Local energies for the spin-1/2 XXZ model on a graph of five sites and six bonds

The bonds ⟨ij⟩ are 1–2, 1–3, 2–3, 2–4, 3–4, 4–5. H = Σ J [Δ SᵢᶻSⱼᶻ − SᵢˣSⱼˣ − SᵢʸSⱼʸ], in the sector whose total Sᶻ is N below its maximum. Enclose the lowest eigenvalue E₀ for
  (a) N = 2; J = 4; Δ = 1
  (b) N = 2; J = 4; Δ = 1/2
  (c) N = 2; J = 8 on 1–2, 1–3 and 4 elsewhere; Δ = 2

Bounds are rounded outwards (lower ones down, upper ones up). Percentages come from the rounded numbers as printed.

(a) No off-diagonal element is positive, so by Perron–Frobenius some ground state is nonnegative and has every symmetry. Up to the site permutation (2 3), the amplitudes (with their weights) are ψ₁ on ↓↓↑↑↑ (2), ψ₂ on ↓↑↑↓↑ (1), ψ₃ on ↓↑↑↑↓ (1), ψ₄ on ↑↓↓↑↑ (1), ψ₅ on ↑↓↑↓↑ (2), ψ₆ on ↑↓↑↑↓ (2), ψ₇ on ↑↑↑↓↓ (1). The weight w counts the configurations that share an amplitude. H is symmetric for the squared norm Σ wψ², and ⟨H⟩ = Σ wψ(Hψ)/Σ wψ². On the amplitudes, H acts as
  (Hψ)₁ = −2ψ₁ − 2ψ₂ − 2ψ₄
  (Hψ)₂ = −4ψ₁ − 4ψ₂ − 2ψ₃ − 4ψ₅
  (Hψ)₃ = −2ψ₂ − 4ψ₆
  (Hψ)₄ = −4ψ₁ − 2ψ₄ − 4ψ₅
  (Hψ)₅ = −2ψ₂ − 2ψ₄ − 4ψ₅ − 2ψ₆
  (Hψ)₆ = −2ψ₃ − 2ψ₅ − 4ψ₆ − 2ψ₇
  (Hψ)₇ = −4ψ₆ + 2ψ₇
The row sums are −6, −14, −6, −10, −10, −10, −2, so E₀ ≥ −14 (Gershgorin).

For any positive ψ, the lowest level is a weighted average of the entry-by-entry ratios Hψ/ψ, as the overlap of ψ with that nonnegative ground state shows. So the least ratio is a lower bound (Barta), while ⟨H⟩ is an upper bound. ψ = (2, 4, 2, 3, 3, 2, 1) gives Hψ = (−18, −40, −16, −26, −30, −20, −6), with ratios of about −9, −10, −8, −8.67, −10, −10, −6. The least gives E₀ ≥ −10, and ⟨H⟩ = (−72 − 160 − 32 − 78 − 180 − 80 − 6)/(8 + 16 + 4 + 9 + 18 + 8 + 1) = −19/2 = −9.5.

ψ = (7, 16, 7, 10, 12, 8, 3) gives Hψ = (−66, −154, −64, −96, −116, −76, −26), with ratios of about −9.43, −9.625, −9.14, −9.6, −9.67, −9.5, −8.67. The least gives E₀ ≥ −29/3 ≥ −9.6667, and ⟨H⟩ = (−924 − 2464 − 448 − 960 − 2784 − 1216 − 78)/(98 + 256 + 49 + 100 + 288 + 128 + 9) = −153/16 = −9.5625.

ψ = (33, 77, 32, 48, 58, 37, 13) gives Hψ = (−316, −736, −302, −460, −556, −354, −122), with ratios of about −9.58, −9.56, −9.44, −9.58, −9.59, −9.57, −9.38. The least gives E₀ ≥ −278/29 ≥ −9.5863, and ⟨H⟩ = (−20856 − 56672 − 9664 − 22080 − 64496 − 26196 − 1586)/(2178 + 5929 + 1024 + 2304 + 6728 + 2738 + 169) ≤ −9.5657.

Hence −9.5863 ≤ E₀ ≤ −9.5657, a gap of 0.37% of the trial energy's depth below the best unsymmetrized configuration (at −4). Numerically (uncertified) E₀ ≈ −9.5659, so the lower bound has over 99% of the slack.

(b) Now
  (Hψ)₁ = −2ψ₁ − 2ψ₂ − 2ψ₄
  (Hψ)₂ = −4ψ₁ − 2ψ₂ − 2ψ₃ − 4ψ₅
  (Hψ)₃ = −2ψ₂ − 4ψ₆
  (Hψ)₄ = −4ψ₁ − ψ₄ − 4ψ₅
  (Hψ)₅ = −2ψ₂ − 2ψ₄ − 3ψ₅ − 2ψ₆
  (Hψ)₆ = −2ψ₃ − 2ψ₅ − 3ψ₆ − 2ψ₇
  (Hψ)₇ = −4ψ₆ + ψ₇
The row sums are −6, −12, −6, −9, −9, −9, −3, so E₀ ≥ −12.

ψ = (2, 4, 2, 3, 3, 2, 1) gives Hψ = (−18, −32, −16, −23, −27, −18, −7), with ratios of about −9, −8, −8, −7.67, −9, −9, −7. The least gives E₀ ≥ −9, and ⟨H⟩ = (−72 − 128 − 32 − 69 − 162 − 72 − 7)/(8 + 16 + 4 + 9 + 18 + 8 + 1) = −271/32 ≤ −8.4687.

ψ = (10, 19, 10, 14, 16, 12, 5) gives Hψ = (−86, −162, −86, −118, −138, −98, −43), with ratios of about −8.6, −8.53, −8.6, −8.43, −8.625, −8.17, −8.6. The least gives E₀ ≥ −69/8 = −8.625, and ⟨H⟩ = (−1720 − 3078 − 860 − 1652 − 4416 − 2352 − 215)/(200 + 361 + 100 + 196 + 512 + 288 + 25) ≤ −8.4976.

ψ = (37, 69, 35, 51, 58, 40, 17) gives Hψ = (−314, −588, −298, −431, −494, −340, −143), with ratios of about −8.49, −8.52, −8.51, −8.45, −8.52, −8.5, −8.41. The least gives E₀ ≥ −196/23 ≥ −8.5218, and ⟨H⟩ = (−23236 − 40572 − 10430 − 21981 − 57304 − 27200 − 2431)/(2738 + 4761 + 1225 + 2601 + 6728 + 3200 + 289) ≤ −8.5021.

Hence −8.5218 ≤ E₀ ≤ −8.5021, a gap of 0.30% of the trial energy's depth below the best unsymmetrized configuration (at −2). Numerically E₀ ≈ −8.5023, so the lower bound has 99% of the slack.

(c) Now
  (Hψ)₁ = −2ψ₁ − 2ψ₂ − 4ψ₄
  (Hψ)₂ = −4ψ₁ − 12ψ₂ − 2ψ₃ − 8ψ₅
  (Hψ)₃ = −2ψ₂ − 4ψ₃ − 8ψ₆
  (Hψ)₄ = −8ψ₁ − 8ψ₄ − 4ψ₅
  (Hψ)₅ = −4ψ₂ − 2ψ₄ − 6ψ₅ − 2ψ₆
  (Hψ)₆ = −4ψ₃ − 2ψ₅ − 6ψ₆ − 2ψ₇
  (Hψ)₇ = −4ψ₆ + 8ψ₇
The row sums are −8, −26, −14, −20, −14, −14, 4, so E₀ ≥ −26.

ψ = (1, 4, 2, 2, 2, 2, 1) gives Hψ = (−18, −72, −32, −32, −36, −26, 0), with ratios −18, −18, −16, −16, −18, −13, 0. The least gives E₀ ≥ −18, and ⟨H⟩ = (−36 − 288 − 64 − 64 − 144 − 104)/(2 + 16 + 4 + 4 + 8 + 8 + 1) = −700/43 ≤ −16.2790.

ψ = (5, 19, 6, 9, 9, 4, 1) gives Hψ = (−84, −332, −94, −148, −156, −68, −8), with ratios of about −16.8, −17.47, −15.67, −16.44, −17.33, −17, −8. The least gives E₀ ≥ −332/19 ≥ −17.4737, and ⟨H⟩ = (−840 − 6308 − 564 − 1332 − 2808 − 544 − 8)/(50 + 361 + 36 + 81 + 162 + 32 + 1) ≤ −17.1562.

ψ = (18, 75, 20, 31, 35, 14, 3) gives Hψ = (−310, −1292, −342, −532, −600, −240, −32), with ratios of about −17.22, −17.23, −17.1, −17.16, −17.14, −17.14, −10.67. The least gives E₀ ≥ −1292/75 ≥ −17.2267, and ⟨H⟩ = (−11160 − 96900 − 6840 − 16492 − 42000 − 6720 − 96)/(648 + 5625 + 400 + 961 + 2450 + 392 + 9) ≤ −17.1872.

Hence −17.2267 ≤ E₀ ≤ −17.1872, a gap of 0.76% of the trial energy's depth below the best unsymmetrized configuration (at −12). Numerically E₀ ≈ −17.1890, so the lower bound has 95% of the slack.